Bound states of a waveguide junction with three leads

· · · · · · ↑ ·
· ← A · B C D E
· · F · G H · ·
· I J K L M N O
← P · Q · R · ·
· S · · · T U V

A to V are unit squares. Each arrow continues its row or column to infinity. With hard walls, bound the eigenvalues λₙ of −∇² below the continuum.

Bounds are rounded outwards (lower ones down, upper ones up). Gaps and binding energies come from the printed numbers.

The leads are 1 wide, so the continuum's edge is π² = 9.869604. Cutting off the leads and separating these pieces, with Neumann conditions on all sides that aren't entirely wall, can only lower any level that lies below the edge:

piece | size | hard on | levels/π²
A | 1×1 | right, top | (1/2)² + (1/2)² = 1/2; too high: (1/2)² + (3/2)² = 5/2
BCGH | 2×2 | left, top | (1/4)² + (1/4)² = 1/8; (1/4)² + (3/4)² = 5/8; (3/4)² + (1/4)² = 5/8; too high: (3/4)² + (3/4)² = 9/8
D | 1×1 | bottom | 0 + (1/2)² = 1/4; too high: 1 + (1/2)² = 5/4
E | 1×1 | right, bottom, top | too high: (1/2)² + 1 = 5/4
F, R | 1×1 | left, right | too high: 1 + 0 = 1
IJKLM | 5×1 | left | (1/10)² + 0 = 1/100; (3/10)² + 0 = 9/100; (1/2)² + 0 = 1/4; (7/10)² + 0 = 49/100; (9/10)² + 0 = 81/100; too high: (1/10)² + 1 = 101/100
NO, UV | 2×1 | right, bottom, top | too high: (1/4)² + 1 = 17/16
P | 1×1 | right | (1/2)² + 0 = 1/4; too high: (1/2)² + 1 = 5/4
Q, S | 1×1 | left, right, bottom | too high: 1 + (1/2)² = 5/4
T | 1×1 | left, bottom | (1/2)² + (1/2)² = 1/2; too high: (1/2)² + (3/2)² = 5/2

With twelve values below 1, at most twelve levels lie there. Hard walls around BCGHLM (2×3, with 13/36 and 25/36) prove at least two.

Cut each lead off. A hard wall at the cut raises the levels. A Robin wall with the coefficient κ = √(t − ε), where t is that lead's threshold, can only lower any level that lies below the energy ε. With ε at the edge, finite elements (Lehmann–Goerisch from below, Ritz from above) bracket the count:

lead kept, in widths | Robin levels ≥ | hard levels ≤ | count | time
0 | 3.210, 5.593, 6.297, 6.747, 7.231, 8.170, 8.639, 9.305, 9.704, 10.98 | 3.222, 5.766, 7.104, 8.250, 9.083, 9.437, 10.38 | 6 to 9 | 0.7 s
1/2 | 3.216, 5.715, 6.949, 7.590, 7.664, 8.471, 9.013, 9.342, 9.739, 10.99 | 3.218, 5.731, 7.032, 7.956, 8.259, 8.823, 9.300, 9.707, 10.33 | 8 to 9 | 0.8 s
3/2 | 3.216, 5.723, 6.995, 7.754, 7.901, 8.563, 9.159, 9.390, 9.754, 10.81 | 3.218, 5.724, 7.000, 7.776, 7.938, 8.594, 9.218, 9.475, 9.861, 11.01 | 9 | 0.9 s

Putting ε at each level gives the lower bounds below, and trial tails that decay at the rate κ give the upper ones. Binding is the edge minus the upper bound.

n | κ | lower | upper | binding/edge | gap/binding
1 | 2.579 | 3.21699 | 3.21701 | 67.4% | 0.00030%
2 | 2.035 | 5.72359 | 5.72370 | 42.0% | 0.0027%
3 | 1.694 | 6.99725 | 6.99783 | 29.1% | 0.020%
4 | 1.45 | 7.76496 | 7.76509 | 21.3% | 0.0062%
5 | 1.396 | 7.91940 | 7.91953 | 19.8% | 0.0067%
6 | 1.136 | 8.57768 | 8.57783 | 13.1% | 0.012%
7 | 0.8248 | 9.18894 | 9.18910 | 6.89% | 0.024%
8 | 0.6684 | 9.42237 | 9.42257 | 4.53% | 0.045%
9 | 0.3019 | 9.77802 | 9.77833 | 0.92% | 0.34%

So exactly nine levels lie below the edge. The maps give the trial probabilities in percent (uncertified), with the sign of ψ, or ± where both signs matter.

n = 1, with under 1% in the leads:
 · <1  ·  7  9 <1 <1
 · <1  · 26 27  ·  ·
<1 <1 <1 13 16  1 <1
<1  · <1  ·  1  ·  ·
<1  ·  ·  · <1 <1 <1

n = 2, with under 1% in the leads:
  ·  <1   · −14 −22  −3  <1
  ·  <1   ·  ±7  ±9   ·   ·
 <1  <1  +2 +14 +25  +2  <1
 <1   ·  <1   ·  +2   ·   ·
 <1   ·   ·   ·  <1  <1  <1

n = 3, with 2% in the leads:
  ·  +1   ·  <1  <1  <1  <1
  ·  +7   ·  <1  <1   ·   ·
+13 +34 +23  +3  −3  <1  <1
+10   ·  +3   ·  <1   ·   ·
 +1   ·   ·   ·  <1  <1  <1

n = 4, with 10% in the leads:
  ·  <1   ·  −1  +2  +7  +1
  ·  <1   ·  −4  ±1   ·   ·
 +8  ±1 −12  −6 +10  +2  <1
+28   ·  −2   ·  +2   ·   ·
 +3   ·   ·   ·  <1  <1  <1

n = 5, with 15% in the leads:
  ·  <1   ·  −1  +8 +40  +5
  ·  <1   ·  −4  ±1   ·   ·
 −2  +2  +5  ±1  +2  <1  <1
−11   ·  +1   ·  +1   ·   ·
 −1   ·   ·   ·  <1  <1  <1

n = 6, with 9% in the leads:
  ·  −4   ·  −1  ±2  +8  +1
  ·  −8   ·  +5  ±1   ·   ·
 ±1 −12  ±3 +13 −10  −4  <1
 +9   ·  <1   ·  −4   ·   ·
 +2   ·   ·   ·  −2  −1  <1

n = 7, with 13% in the leads:
  · −18   ·  +2  +2  −1  <1
  ·  −9   ·  −2  ±1   ·   ·
 <1  ±1  +8  ±1  ±2  <1  <1
 <1   ·  +2   · +10   ·   ·
 <1   ·   ·   · +19  +8  +1

n = 8, with 17% in the leads:
  · +18   ·  <1  <1  <1  <1
  ·  +4   ·  +2  −1   ·   ·
 −1  −2  ±1  +2  −3  −2  <1
 +1   ·  <1   ·  +7   ·   ·
 <1   ·   ·   · +25 +13  +1

n = 9, with 23% in the leads:
  ·  +5   ·  +2  +5  −1  −1
  ·  ±2   ·  −5  ±2   ·   ·
 −6  −9 +12  ±2  +4  +3  <1
 +3   ·  +5   ·  ±1   ·   ·
 +1   ·   ·   ·  −5  −3  <1